Contact forces on a line: energy bounds for AAAABB with masses 1 : 4

Particles on a continuous line, at zero total momentum, have H = Σpᵢ²/2mᵢ − Σgᵢⱼ δ(xᵢ − xⱼ), with ħ = 1, masses m_A = 1 and m_B = 4, and couplings g_AA = −1, g_AB = 4 and g_BB = 1. Like particles are bosons. Bound the bottom E of the spectrum of AAAABB, and test its stability.

Bounds given as decimals are rounded outwards (lower ones down, upper ones up), and decimal values of ε down. Percentages come from the printed numbers.

Pairs. If the kinetic energy is shared out as Σaᵢⱼpᵢⱼ², with pᵢⱼ conjugate to xᵢ − xⱼ, each attractive pair contributes at least −g²/4a. With μ the reduced mass, the naive a = 1/(10μ) drops the pairs' overall motion, and Hall and Post's a = (mᵢ + mⱼ)/(2μΣm) does not. Their optimized version also mixes spectators' momenta into each pᵢⱼ (particles are numbered alphabetically). Percentages are gaps to the best upper bound, relative to its size.
The attractive pairs AB and BB get a = (1/8, 1/20) and E ≥ 8 × (−32) − 5 = −261 (315%), or a = (25/96, 1/6) and E ≥ 8 × (−384/25) − 3/2 = −6219/50 (98%). With p₁₅ = (p₁ − p₅)/2 − (19/58)(p₂ + p₃ + p₄) − (36/145)p₆ and p₅₆ = (p₅ − p₆)/2, the shares can be a = (0.36486, 0.065042), rounded down, and E ≥ −91.55 (45%).

Orderings. Cut space into the orderings of the particles, and split each contact's g into shares y and y′ for the two orderings that meet there. In one ordering, give the particles numbers u that step up by y from left to right. Completing the squares |∂ᵢΨ + 2mᵢuᵢΨ|², with Σmu shifted to 0, absorbs those shares and leaves the energy ε = −2[Σmu² − (Σmu)²/Σm], so E ≥ min ε. One choice is y = g/2. Another is Barta's, 2mᵢuᵢ = −∂ᵢ ln ψ for ψ = exp(−Σκᵢⱼ|xᵢ − xⱼ|) with κ = μg, and then ε is ψ's local energy. Mirror images are counted together.
Here κ = −1/2 (AA), 16/5 (AB) and 2 (BB).
ordering | ε for y = g/2 | 2mu from ψ | its ε
AAAABB | −31/2 | −49/10, −59/10, −69/10, −79/10, 54/5, 74/5 | −6319/50
AAABAB | −961/8 | −49/10, −59/10, −69/10, 22/5, −3/2, 74/5 | −4207/50
AAABBA | −29 | −49/10, −59/10, −69/10, 22/5, 42/5, 49/10 | −3823/50
AABAAB | −271/3 | −49/10, −59/10, −2, −1/2, −3/2, 74/5 | −2927/50
AABABA | −3611/24 | −49/10, −59/10, −2, −1/2, 42/5, 49/10 | −2543/50
AABBAA | −67/2 | −49/10, −59/10, −2, 2, 59/10, 49/10 | −2991/50
ABAAAB | −1427/24 | −49/10, −42/5, 1/2, −1/2, −3/2, 74/5 | −2479/50
ABAABA | −211/2 | −49/10, −42/5, 1/2, −1/2, 42/5, 49/10 | −419/10
BAAAAB | −55/2 | −74/5, 3/2, 1/2, −1/2, −3/2, 74/5 | −2863/50
Halving is limited by AABABA, where u = (0, −1/2, 3/2, 7/2, 11/2, 15/2) and E ≥ −2[795/4 − (77/2)²/12] = −3611/24 (139%). Barta's choice is limited by AAAABB, and gives E ≥ −6319/50 (101%).

Best shares. Maximizing min ε, with y + y′ ≥ g at each contact, is a convex problem, whose solution is rounded here. The last column compares its multipliers with the orderings' probabilities in the best one-term trial state, each rounded so that they add up to 1.
ordering | y | ε | probability
AAAABB | −0.5, −0.5, −0.5, 3.87, 0.5 | −64.08 | 0.079 / 0.047
AAABAB | −0.5, −0.5, 2.88, 0.13, 1.79 | −64.44 | 0.094 / 0.071
AAABBA | −0.5, −0.5, 3.36, 0.5, 2.21 | −64.27 | 0.232 / 0.206
AABAAB | −0.5, 2.04, 1.12, −0.5, 2.17 | −64.14 | 0.084 / 0.087
AABABA | −0.5, 2.38, 0.64, 1.2, 1.83 | −64.09 | 0.221 / 0.251
AABBAA | −0.5, 2.8, 0.5, 2.8, −0.5 | −64.22 | 0.157 / 0.171
ABAAAB | 1.29, 1.96, −0.5, −0.5, 2.47 | −64.15 | 0.052 / 0.064
ABAABA | 1.53, 1.62, −0.5, 1.62, 1.53 | −63.93 | 0.072 / 0.092
BAAAAB | 2.71, −0.5, −0.5, −0.5, 2.71 | −63.97 | 0.009 / 0.011
So E ≥ −64.44, and with six decimals in y, E ≥ −64.18 (2.0%, 0.09 s).

Upper bounds. The state exp(−Σ c × gap between neighbours) is continuous if each rate c depends only on the two groups that the gap separates, and an ordering then has weight Π1/c, as does its mirror image.
Barta's ψ has c = 49/10 (A|AAABB), 74/5 (B|AAAAB), 54/5 (AA|AABB), 133/10 (AB|AAAB), 128/5 (BB|AAAA), 177/10 (AAA|ABB) and 64/5 (AAB|AAB), and the weighted mean of its ε gives E ≤ −61.58. Rates (5.2, 15, 11, 15, 23, 17, 14) give −62.25, and a sum of six such terms gives −62.94 (6.6 s).

Result. The same method bounds the fragments, whose energies are the break-up thresholds. For the whole cluster, −64.18 ≤ E ≤ −62.94. The thresholds obey E(AAABB) ≥ −50.80, E(AABB) + E(AA) ≥ −35.62, E(AAB) + E(AAB) ≥ −23.01 and E(AAAB) + E(AB) ≥ −21.88, and the rest are no lower than the last, so AAAABB is stable by at least 12.